Two equal rooms joined by two doors

The hard box 0 < x < 28, 0 < y < 11 has a thin hard wall at x = 14, open for 0 < y < 5 and 7 < y < 8. Bound the lowest levels of the continuum −∇².

Bounds, including those on the lowest level's shift, are rounded outwards (lower ones down, upper ones up). Gaps and the shift come from the printed numbers.

Without the wall, the first levels are 905π²/94864 = 0.09416 and 317π²/23716 = 0.1319221. With the doors shut, the first is 317π²/23716 = 0.1319221. At energy E, the mode sin qy with q = mπ/11 has κ = √(q² − E), and with unit value at the wall and zero at both ends, its slope drops there by D = 2κ coth 14κ.

Weinstein's method lowers the levels by relaxing ψ = 0 on the wall to the single condition ∫gψ dy = 0. Take g = 12 on (5, 5.25), 4 on (5.25, 6.75), 6 on (6.75, 7), 6 on (8, 8.25) and 1 on (8.25, 11), so that G = ∫g sin qy dy = [12 cos(5q) − 8 cos(21q/4) + 2 cos(27q/4) − 6 cos(7q) + 6 cos(8q) − 5 cos(33q/4) − cos(11q)]/q. At E = 0.125:

m | κ | D | G | G²/D ≤
1 | 0.208406i | −1.8303 | 12.3845 | −83.79
2 | 0.44863 | 0.8973 | −5.3074 | 31.40
3 | 0.78045 | 1.5609 | −5.5720 | 19.90
4 | 1.0863 | 2.173 | 1.576 | 1.15
5 | 1.3835 | 2.767 | 5.681 | 11.67
6 | 1.6767 | 3.353 | −1.783 | 0.95
7 | 1.9677 | 3.935 | −3.570 | 3.24
8 | 2.2573 | 4.515 | 0.499 | 0.06
9 | 2.546 | 5.092 | 2.573 | 1.31
10 | 2.834 | 5.668 | −0.443 | 0.04

The later terms add at most 12.07, for a total of at most −2. A negative total means that the constraint removes the one level below E, so λ₁ ≥ 0.125. From above, let ψ solve −∇²ψ = Eψ in each room. Across the doors it is piecewise linear, with 0 at the ends and 6 at 2.5, 5 at 4.5 and 2 at 7.5. Its transform is F = [29/10 sin(5q/2) + 19/2 sin(9q/2) − 10 sin(5q) − 4 sin(7q) + 8 sin(15q/2) − 4 sin(8q)]/q². At E = 0.127:

m | κ | D | F | F²D ≤
1 | 0.21315i | −2.684 | 14.523 | −566.1
2 | 0.4464 | 0.8928 | 15.001 | 201.0
3 | 0.7792 | 1.558 | 7.380 | 84.9
4 | 1.0854 | 2.171 | −1.117 | 2.8
5 | 1.383 | 2.766 | −4.553 | 57.4
6 | 1.676 | 3.352 | −0.005 | 0.1
7 | 1.967 | 3.934 | 2.246 | 19.9
8 | 2.257 | 4.514 | −0.820 | 3.1
9 | 2.5456 | 5.091 | −1.212 | 7.5
10 | 2.8337 | 5.667 | −0.162 | 0.2

The later terms add at most 84.7, for a total of at most −104.5. This has the sign of ∫|∇ψ|² − Eψ², so λ₁ ≤ 0.127. With several functions of each kind the sums become matrices, whose negative eigenvalues count the levels. The first row below starts afresh, with a constant g on each piece of wall and a single hat function in each door, and later rows subdivide these, most finely near the wall's tips. Levels that the first row already fixes to within 0.05% are left out.

functions g, ψ | λ₁ | λ₃ | λ₅ | λ₁'s gap/shift | time
2, 2 | 0.1242 to 0.1276 | 0.248 to 0.262 | 0.3580 to 0.3654 | 53% | 0.1 s
10, 6 | 0.12528 to 0.12583 | 0.2520 to 0.2543 | 0.3627 to 0.3639 | 8.5% | 90 ms
18, 14 | 0.12542 to 0.12554 | 0.2525 to 0.2530 | 0.3629 to 0.3632 | 1.9% | 0.1 s
36, 32 | 0.125467 to 0.125481 | 0.2526 to 0.2528 | 0.3630 to 0.3631 | 0.22% | 0.4 s

The shift of λ₁ from the shut room is 0.006441 to 0.006456, and the table divides by the first. This shift is also the splitting from the lowest odd state, since that ignores the doors.